Anticommutation bounds for the Kitaev model on a tetrahedron with a site inserted in each edge

With Pauli matrices X, Y, Z on 10 sites, H is the sum of
−XᵢXⱼ on i–j = 1–5, 2–9, 3–8, 4–10
−YᵢYⱼ on i–j = 1–7, 2–5, 3–6, 4–9
−ZᵢZⱼ on i–j = 1–6, 2–8, 3–10, 4–7
Bound its lowest eigenvalue E₀.

Bounds are rounded outwards (lower ones down, upper ones up). Percentages come from the printed bounds.

The 12 terms alone give E₀ ≥ −12×1 = −12. If strings P anticommute in pairs, (Σ cP)² = Σ c². Split H into such groups, and add up their minima:
  −X₁X₅ − Y₁Y₇ − Z₁Z₆ ≥ −√3
  −X₂X₉ − Y₂Y₅ − Z₂Z₈ ≥ −√3
  −X₃X₈ − Y₃Y₆ − Z₃Z₁₀ ≥ −√3
  −X₄X₁₀ − Y₄Y₉ − Z₄Z₇ ≥ −√3
So E₀ ≥ −4×√3 ≥ −6.929.

From above, take a stabilizer state with X₁X₅ = Z₂Z₈ = Z₃Z₁₀ = Z₄Z₇ = +1. The other 8 terms average 0, as each anticommutes with one of these (X₂X₉ with Z₂Z₈, X₃X₈ with Z₂Z₈, X₄X₁₀ with Z₃Z₁₀, Y₁Y₇ with X₁X₅, Y₂Y₅ with X₁X₅, Y₃Y₆ with Z₃Z₁₀, Y₄Y₉ with Z₄Z₇, Z₁Z₆ with X₁X₅). So E₀ ≤ −4×1 = −4.

Diagonalization certifies −6.69214 ≤ E₀ ≤ −6.69213. Relative to that upper bound, the groups are 3.5% off and the stabilizer state 40%. A moment bound minimizes ⟨H⟩ requiring only ⟨O†O⟩ ≥ 0, for O in the span of 1 and:
  the 30 single Paulis (12 moments after symmetry): no gain over −12
  the 12 terms, knowing only which anticommute (Lovász): E₀ ≥ −6.929, 3.5% off
  the terms, with their true products (60 moments): E₀ ≥ −6.929, 3.5% off
  + all strings on a site or bond (84 moments): E₀ ≥ −6.929, 3.5% off
  + products of touching terms (165 moments): E₀ ≥ −6.69214, <0.001% off
  + products of any two terms (387 moments, 0.1 s): E₀ ≥ −6.69214, <0.001% off

Uncertified means of each type of term:
term | Lovász | last relaxation | a ground state
XX | 0.577 | 0.558 | 0.558
YY | 0.577 | 0.558 | 0.558
ZZ | 0.577 | 0.558 | 0.558